Onsager's lower bound for Fl¹⁰⁺

The flerovium ion Fl¹⁰⁺ has 104 electrons and a fixed nucleus, with H = Σᵢ(−½∇ᵢ² − 114/rᵢ) + W (continuum, nonrelativistic, atomic units), where W sums 1/rᵢⱼ over 5356 pairs. Bound its lowest energy E by replacing W with a one-electron potential.

Bounds are rounded outwards (lower ones down, upper ones up). Gaps and percentages come from the printed numbers.

The Hartree–Fock determinant [Rn] 5f¹⁴ 6d⁴ ⁵D gives E ≤ −42666. Its repulsion, 15191, is a spherical Hartree energy of 15798 less X = 607 for exchange and self-interaction. Dropping W leaves hydrogenic shells with 2, 8, 18, 32 and 44 electrons, so E ≥ −114²(2/2 + 8/8 + 18/18 + 32/32 + 44/50) ≥ −63421.

Smear each electron into a unit cloud ∝ exp(−|x − xᵢ|²/s²). By Newton's theorem two clouds repel by at most 1/rᵢⱼ, and the 104 clouds minus any screening charge σ have positive Coulomb energy, a square that we drop. If σ is a sum of Gaussians with charges q and radii a,

W ≥ Σᵢu(rᵢ) − D,  u(r) = Σq erf(r/√(a² + s²))/r − 1/(√(2π)s),  D = ΣΣqq′/√(π(a² + a′²)).

The electrons are now independent, so E is at least the sum of the 104 lowest levels of −½∇² − 114/r + u, less D. One Gaussian, with q = 78.6, a = 0.18 and s = 0.047, makes u = 78.6 erf(r/√0.034609)/r − 1/(0.047√(2π)) and D = 78.6²/(0.18√(2π)) ≤ 13692.50. Sturm counts bound the levels from below, per electron: 1s² −6030.82, 2s² −1170.57, 2p⁶ −1166.56, 3s² −318.41, 3p⁶ −311.08, 3d¹⁰ −295.56, 4s² −104.37, 4p⁶ −97.99, 4d¹⁰ −84.19, 4f¹⁴ −60.18, 5s² −56.44, 5p⁶ −53.70, 5d¹⁰ −48.22, 5f¹⁴ −40.03, 6s² −37.70, 6p⁶ −36.32, 5g⁴ −33.72, so E ≥ −31248.04 − 13692.50 ≥ −44941.

Mean radii run from 0.013 to 1.3, so let each electron take, at each r, the allowed s that makes u largest. Each row refits the parameters (the first four rows start from the later ones), and its gap is measured from −42666.

Gaussians in σ | total charge | allowed widths | E ≥ | gap | gap/X | seconds
1 | 78.6 | 0.047 | −44941 | 2275 | 3.75 | 0.7
6 | 103.86 | 0.037 | −43985 | 1319 | 2.17 | 0.7
5 | 103.9 | 0.022, 0.08 | −43509 | 843 | 1.39 | 1
6 | 104 | 0.017, 0.044, 0.13 | −43382 | 716 | 1.18 | 1
1 | 79.6 | all | −44543 | 1877 | 3.09 | 0.5
2 | 95.4 | all | −43446 | 780 | 1.29 | 0.6
3 | 101.4 | all | −43283 | 617 | 1.02 | 2
4 | 102.6 | all | −43262 | 596 | 0.982 | 2
5 | 103.7 | all | −43258 | 592 | 0.975 | 2
6 | 104 | all | −43257 | 591 | 0.974 | 2

Of the first row's gap, more Gaussians alone remove 42%, free widths alone 17%, and both 74%.

With the single width 0.037, (q, a) = (0.76, 0.032), (4, 0.046), (11.8, 0.072), (33, 0.17), (35.6, 0.45), (18.7, 0.91) gives D ≤ 15046.13 and, per electron, the lower bounds 1s² −5928.77, 2s² −1102.66, 2p⁶ −1089.62, 3s² −305.05, 3p⁶ −293.49, 3d¹⁰ −267.42, 4s² −96.49, 4p⁶ −90.10, 4d¹⁰ −76.73, 4f¹⁴ −56.50, 5s² −35.10, 5p⁶ −32.20, 5d¹⁰ −26.54, 5f¹⁴ −19.06, 6s² −18.50, 6p⁶ −17.47, 6d⁴ −15.70, so E ≥ −28937.96 − 15046.13 ≥ −43985.

The last row's (q, a) = (1.5, 0.012), (4.7, 0.032), (13.1, 0.076), (31, 0.18), (34.9, 0.44), (18.8, 0.92) gives D ≤ 15685.84 (the unrounded sum of self-energies near 74.8, 275, 901, 2130, 1104, 153 and cross terms near 233, 288, 291, 134, 34.6, 842, 899, 420, 108, 2345, 1155, 301, 2568, 702, 726). At a few radii, with one term for each Gaussian and the smeared electron's self-energy last, adding the terms as rounded:

r | best s | u(r) | screened charge 114 − ru
0.01 | 0.0094 | 97 + 154 + 192 + 194 + 89 + 23 − 42 = 707 | 106.9
0.03 | 0.015 | 49 + 121 + 182 + 192 + 89 + 23 − 27 = 629 | 95.1
0.1 | 0.033 | 15.0 + 46.9 + 119.5 + 173.7 + 87.7 + 23.0 − 12.1 = 453.7 | 68.6
0.3 | 0.081 | 5.0 + 15.7 + 43.7 + 100.1 + 76.4 + 22.2 − 4.9 = 258.2 | 36.5
1 | 0.29 | 1.50 + 4.70 + 13.10 + 31.00 + 34.65 + 16.12 − 1.38 = 99.69 | 14.3
3 | 1.2 | 0.50 + 1.57 + 4.36 + 10.33 + 11.62 + 6.24 − 0.33 = 34.29 | 11.1

Its lowest levels, beside those of the bare nucleus:

subshell | electrons | −114²/2n² | level ≥ | running sum
1s | 2 | −6498 | −5804.59 | −11609.18
2s | 2 | −1625 | −1063.56 | −13736.30
2p | 6 | −1625 | −1038.56 | −19967.66
3s | 2 | −722 | −295.36 | −20558.38
3p | 6 | −722 | −282.06 | −22250.74
3d | 10 | −722 | −256.57 | −24816.44
4s | 2 | −406 | −89.68 | −24995.80
4p | 6 | −406 | −82.96 | −25493.56
4d | 10 | −406 | −70.15 | −26195.06
4f | 14 | −406 | −52.01 | −26923.20
5s | 2 | −260 | −27.52 | −26978.24
5p | 6 | −260 | −24.49 | −27125.18
5d | 10 | −260 | −18.89 | −27314.08
5f | 14 | −260 | −11.56 | −27475.92
6s | 2 | −181 | −9.55 | −27495.02
6p | 6 | −181 | −8.40 | −27545.42
6d | 4 | −181 | −6.40 | −27571.02

So E ≥ −27571.02 − 15685.84 ≥ −43257, and the gap of 591 is 1.4% of the upper bound's size and 3.9% of the repulsion. Deleting each Gaussian in turn, without refitting, costs 72, 352, 1408, 3424, 1571 and 175.

Evaluating each step in the determinant splits the gap (uncertified):

source | first row | last row
smearing | 850 | 256
square: clouds about their spherical mean | 506 | 330
square: that mean minus σ | 801 | 2
the rest: orbital relaxation, mesh and rounding | 118 | 3

The hole energy, u minus the potential of σ, stands in for exchange. Per electron:

orbital | ⟨r⟩ | s there | exchange | hole energy | ratio
1s | 0.013 | 0.010 | −40.4 | −62.0 | 1.5
2s | 0.055 | 0.022 | −17.2 | −29.8 | 1.7
2p | 0.046 | 0.020 | −17.2 | −33.0 | 1.9
3s | 0.13 | 0.040 | −9.19 | −16.5 | 1.8
3p | 0.13 | 0.040 | −9.07 | −17.4 | 1.9
3d | 0.11 | 0.035 | −8.97 | −18.5 | 2.1
4s | 0.28 | 0.075 | −5.08 | −9.32 | 1.8
4p | 0.27 | 0.073 | −4.93 | −9.54 | 1.9
4d | 0.26 | 0.070 | −4.68 | −9.72 | 2.1
4f | 0.24 | 0.065 | −4.34 | −9.89 | 2.3
5s | 0.54 | 0.14 | −2.73 | −5.01 | 1.8
5p | 0.55 | 0.15 | −2.57 | −4.95 | 1.9
5d | 0.58 | 0.15 | −2.27 | −4.72 | 2.1
5f | 0.64 | 0.17 | −1.75 | −4.20 | 2.4
6s | 1.1 | 0.33 | −1.07 | −2.26 | 2.1
6p | 1.1 | 0.33 | −0.921 | −2.12 | 2.3
6d | 1.3 | 0.41 | −0.778 | −1.82 | 2.3

Summed over the determinant's electrons, hole energies overshoot exchange by 43, 120, 160, 164, 78 and 14 in shells n = 1, 2, 3, 4, 5 and 6. The gap is 99 times the 6d orbital's binding energy, 5.98, far too coarse for ionization energies.